Squares of differential operators for a quartic dispersion

(a) On the line, with p = −i d/dx, let H = p⁴ + (1/2)px²p − 2p² + x⁴. Enclose E₀, the infimum of ⟨H⟩.
(b) As in (a), with H = p⁴ + (1/2)px²p − 2p² + 2x⁴.
(c) As in (a), with H = p⁴ + (1/2)px²p − 2p² + 4x⁴.

Bounds are rounded outwards (lower ones down, upper ones up). Gaps and percentages come from the rounded numbers as printed.

(a) H is real, so take ψ real. Products are reduced by parts: ∫fψψ′ = −½∫f′ψ², ∫fψ′ψ″ = −½∫f′ψ′² and ∫fψψ″ = ∫(½f″ψ² − fψ′²).

The squares
  ‖ψ″ − (1/4)x²ψ + (9/8)ψ‖² = ⟨p⁴ + (1/2)px²p − (9/4)p² + (1/16)x⁴ − (9/16)x² + 49/64⟩
  (15/16)‖x²ψ − (7/30)ψ‖² = ⟨(15/16)x⁴ − (7/16)x² + 49/960⟩
  (1/4)‖ψ′ + 2xψ‖² = ⟨(1/4)p² + x² − 1/2⟩
add up to ⟨H + 19/60⟩, so E₀ ≥ −19/60 > −0.317.

Mixing xψ′ into the squares does better:
  ‖ψ″ + x²ψ + (79/50)xψ′ + (26/25)ψ‖² = ⟨p⁴ + (1241/2500)px²p − (183/50)p² + x⁴ − (133/50)x² + 899/625⟩
  (9/2500)‖xψ′ − (8/9)ψ‖² = ⟨(9/2500)px²p + 34/5625⟩
  (83/50)‖ψ′ + (105/83)xψ‖² = ⟨(83/50)p² + (441/166)x² − 21/10⟩
  (7/2075)‖xψ‖² = ⟨(7/2075)x²⟩
These add up to ⟨H − 59/90⟩, so E₀ ≥ 59/90 > 0.655.

The state e^(−2x²/3) has ⟨p⁴⟩ = 4/3, ⟨px²p⟩ = 3/4, ⟨p²⟩ = 2/3 and ⟨x⁴⟩ = 27/64, so E₀ ≤ 4/3 + 3/8 − 4/3 + 27/64 = 51/64 < 0.797.

The state (1 − x²/6)e^(−5x²/12) has ⟨p⁴⟩ = 4475/3984, ⟨px²p⟩ = 273/332, ⟨p²⟩ = 635/996 and ⟨x⁴⟩ = 189/415, so E₀ ≤ 4475/3984 + 273/664 − 635/498 + 189/415 = 14237/19920 < 0.715.

So 0.655 ≤ E₀ ≤ 0.715, a gap of 4.1% of the height above the least value of H's Weyl symbol (1.45). Numerically (uncertified) E₀ ≈ 0.7008. On the same scale the lower bounds −0.317 and 0.655 miss it by 70% and 3.2%, and the upper bounds 0.797 and 0.715 by 6.6% and 0.98%.

(b) The squares
  ‖ψ″ − (1/4)x²ψ + (6/5)ψ‖² = ⟨p⁴ + (1/2)px²p − (12/5)p² + (1/16)x⁴ − (3/5)x² + 47/50⟩
  (31/16)‖x²ψ − (8/31)ψ‖² = ⟨(31/16)x⁴ − x² + 4/31⟩
  (2/5)‖ψ′ + 2xψ‖² = ⟨(2/5)p² + (8/5)x² − 4/5⟩
add up to ⟨H + 417/1550⟩, so E₀ ≥ −417/1550 > −0.270.

Mixing xψ′ into the squares does better:
  ‖ψ″ + (7/5)x²ψ + (9/5)xψ′ + (23/20)ψ‖² = ⟨p⁴ + (11/25)px²p − (41/10)p² + (49/25)x⁴ − (217/50)x² + 821/400⟩
  (1/25)‖x²ψ + (3/4)xψ′ − (1/4)ψ‖² = ⟨(9/400)px²p + (1/25)x⁴ − (11/100)x² + 1/100⟩
  (3/80)‖xψ′ + ψ‖² = ⟨(3/80)px²p⟩
  (21/10)‖ψ′ + (61/42)xψ‖² = ⟨(21/10)p² + (3721/840)x² − 61/20⟩
  (17/840)‖xψ‖² = ⟨(17/840)x²⟩
These add up to ⟨H − 79/80⟩, so E₀ ≥ 79/80 > 0.987.

The state e^(−3x²/4) has ⟨p⁴⟩ = 27/16, ⟨px²p⟩ = 3/4, ⟨p²⟩ = 3/4 and ⟨x⁴⟩ = 1/3, so E₀ ≤ 27/16 + 3/8 − 3/2 + 2/3 = 59/48 < 1.230.

The state (1 − x²/6)e^(−x²/2) has ⟨p⁴⟩ = 235/164, ⟨px²p⟩ = 131/164, ⟨p²⟩ = 175/246 and ⟨x⁴⟩ = 59/164, so E₀ ≤ 235/164 + 131/328 − 175/123 + 59/82 = 1111/984 < 1.130.

So 0.987 ≤ E₀ ≤ 1.130, a gap of 7.8% of the height above the least value of H's Weyl symbol (1.84). Numerically (uncertified) E₀ ≈ 1.0924. On the same scale the lower bounds −0.270 and 0.987 miss it by 74% and 5.7%, and the upper bounds 1.230 and 1.130 by 7.5% and 2.0%.

(c) The squares
  ‖ψ″ − (1/4)x²ψ + (5/4)ψ‖² = ⟨p⁴ + (1/2)px²p − (5/2)p² + (1/16)x⁴ − (5/8)x² + 17/16⟩
  (63/16)‖x²ψ − (11/63)ψ‖² = ⟨(63/16)x⁴ − (11/8)x² + 121/1008⟩
  (1/2)‖ψ′ + 2xψ‖² = ⟨(1/2)p² + 2x² − 1⟩
add up to ⟨H + 23/126⟩, so E₀ ≥ −23/126 > −0.183.

Mixing xψ′ into the squares does better:
  ‖ψ″ + 2x²ψ + (53/25)xψ′ + (13/10)ψ‖² = ⟨p⁴ + (309/625)px²p − (118/25)p² + 4x⁴ − (188/25)x² + 1467/500⟩
  (7/1250)‖xψ′ + (5/7)ψ‖² = ⟨(7/1250)px²p − 1/875⟩
  (68/25)‖ψ′ + (113/68)xψ‖² = ⟨(68/25)p² + (12769/1700)x² − 113/25⟩
  (3/340)‖xψ‖² = ⟨(3/340)x²⟩
These add up to ⟨H − 1111/700⟩, so E₀ ≥ 1111/700 > 1.587.

The state e^(−3x²/4) has ⟨p⁴⟩ = 27/16, ⟨px²p⟩ = 3/4, ⟨p²⟩ = 3/4 and ⟨x⁴⟩ = 1/3, so E₀ ≤ 27/16 + 3/8 − 3/2 + 4/3 = 91/48 < 1.896.

The state (1 − x²/5)e^(−3x²/5) has ⟨p⁴⟩ = 423/205, ⟨px²p⟩ = 131/164, ⟨p²⟩ = 35/41 and ⟨x⁴⟩ = 1475/5904, so E₀ ≤ 423/205 + 131/328 − 70/41 + 1475/1476 = 25901/14760 < 1.755.

So 1.587 ≤ E₀ ≤ 1.755, a gap of 6.9% of the height above the least value of H's Weyl symbol (2.44). Numerically (uncertified) E₀ ≈ 1.6861. On the same scale the lower bounds −0.183 and 1.587 miss it by 77% and 4.1%, and the upper bounds 1.896 and 1.755 by 8.6% and 2.8%.